Glauber dynamics of the Widom–Rowlinson mixture on the diamond lattice

Every site of the diamond lattice (each site has 4 neighbours) has a particle A or B, or none (0). A configuration's weight has a factor 0 per bond that joins A to B and 1/3 per particle. At rate 1 each site is redrawn given the rest. Bound the generator's least nonzero decay rate Δ, for all large periodic systems whose sides are multiples of 6 cells.

All bounds and ranges are rounded outwards (lower limits down, upper ones up). The percentage width comes from the printed bounds.

Dobrushin's bound. A one-site difference between two coupled copies heals at rate 1. It spreads to a neighbour no faster than its influence, the total variation by which it changes that neighbour's law. So Δ ≥ 1 − Σ influence. Throughout, outside neighbours are treated as independent, even if shared or adjacent, which only adds cases. A site's law, as one neighbour (the partner) changes, with one row for each value of its odds, up to symmetry:
other neighbours | odds A:0:B without the partner | odds if the partner is A, 0, B | influence
AAB | 0:1:0 | 0:1:0, 0:1:0, 0:1:0 | 0
000 | 1:3:1 | 1:3:0, 1:3:1, 0:3:1 | 1/4
AAA | 1:3:0 | 1:3:0, 1:3:0, 0:1:0 | 1/4
Here 1 − (4·1/4) is 0, so it fails.

Pairs. Minus the generator is a sum H of projectors hₓ = 1 − (conditional average over site x), which commute unless adjacent, so H² ≥ H + Σ{h,h′} over bonds. Also {h,h′} ≥ −c(h + h′), with c the two sites' maximal correlation given the rest. The largest distinct values:
their odds without each other | joint weights | c²
1:3:0, 0:3:1 | [[0,1,0], [0,3,1], [0,0,0]] | 1²/(1·4·4·1) = 1/16
So the largest c equals the largest influence, and this gains nothing on Dobrushin.

Clusters. A semidefinite program shares the products in H² among the bonds and the connected sets of k sites, so that each set's Σb{h,h′} + Σah is ≥ 0 for every boundary. Then Δ ≥ 1 − Σa, summed over the sets that contain a site.
k | shapes | boundary cases | Δ ≥ (each a constant) | Δ ≥ (each a depends on the neighbours) | unknowns in the latter | seconds
2 | 1 | 9 | none | none | 7 | 0.02
3 | 1 | 48 | 0.106 | 0.151 | 27 | 0.1
Without the positive products of non-neighbours, k = 3 gives 0.0505.

Upper bound. Δ ≤ ⟨H²⟩/⟨H⟩ for any test function. Take Σεₓuₓ, with u = 1, 0, −1 on A, 0, B and ε of one sign. With dₓ = hₓuₓ, the ratio is 1 + 2Σ_bonds Re(ε*ε′)⟨dd′⟩/Σ_sites |ε|²⟨d²⟩. Each average lies between its extremes over all boundary conditions of a surrounding patch:
patch | ⟨d²⟩ | ⟨dd′⟩ | Δ ≤
8 sites (0.02 s) | 0.177 to 0.355 | −0.0816 to −0.0241 | 0.729
10 sites (0.04 s) | 0.177 to 0.33 | −0.0759 to −0.0241 | 0.708
12 sites (0.2 s) | 0.177 to 0.315 | −0.0723 to −0.0241 | 0.694
Per cell, the last is 1 + (−8·0.0241)/(2·0.315). So 0.151 ≤ Δ ≤ 0.694, a width of 78% of the upper bound.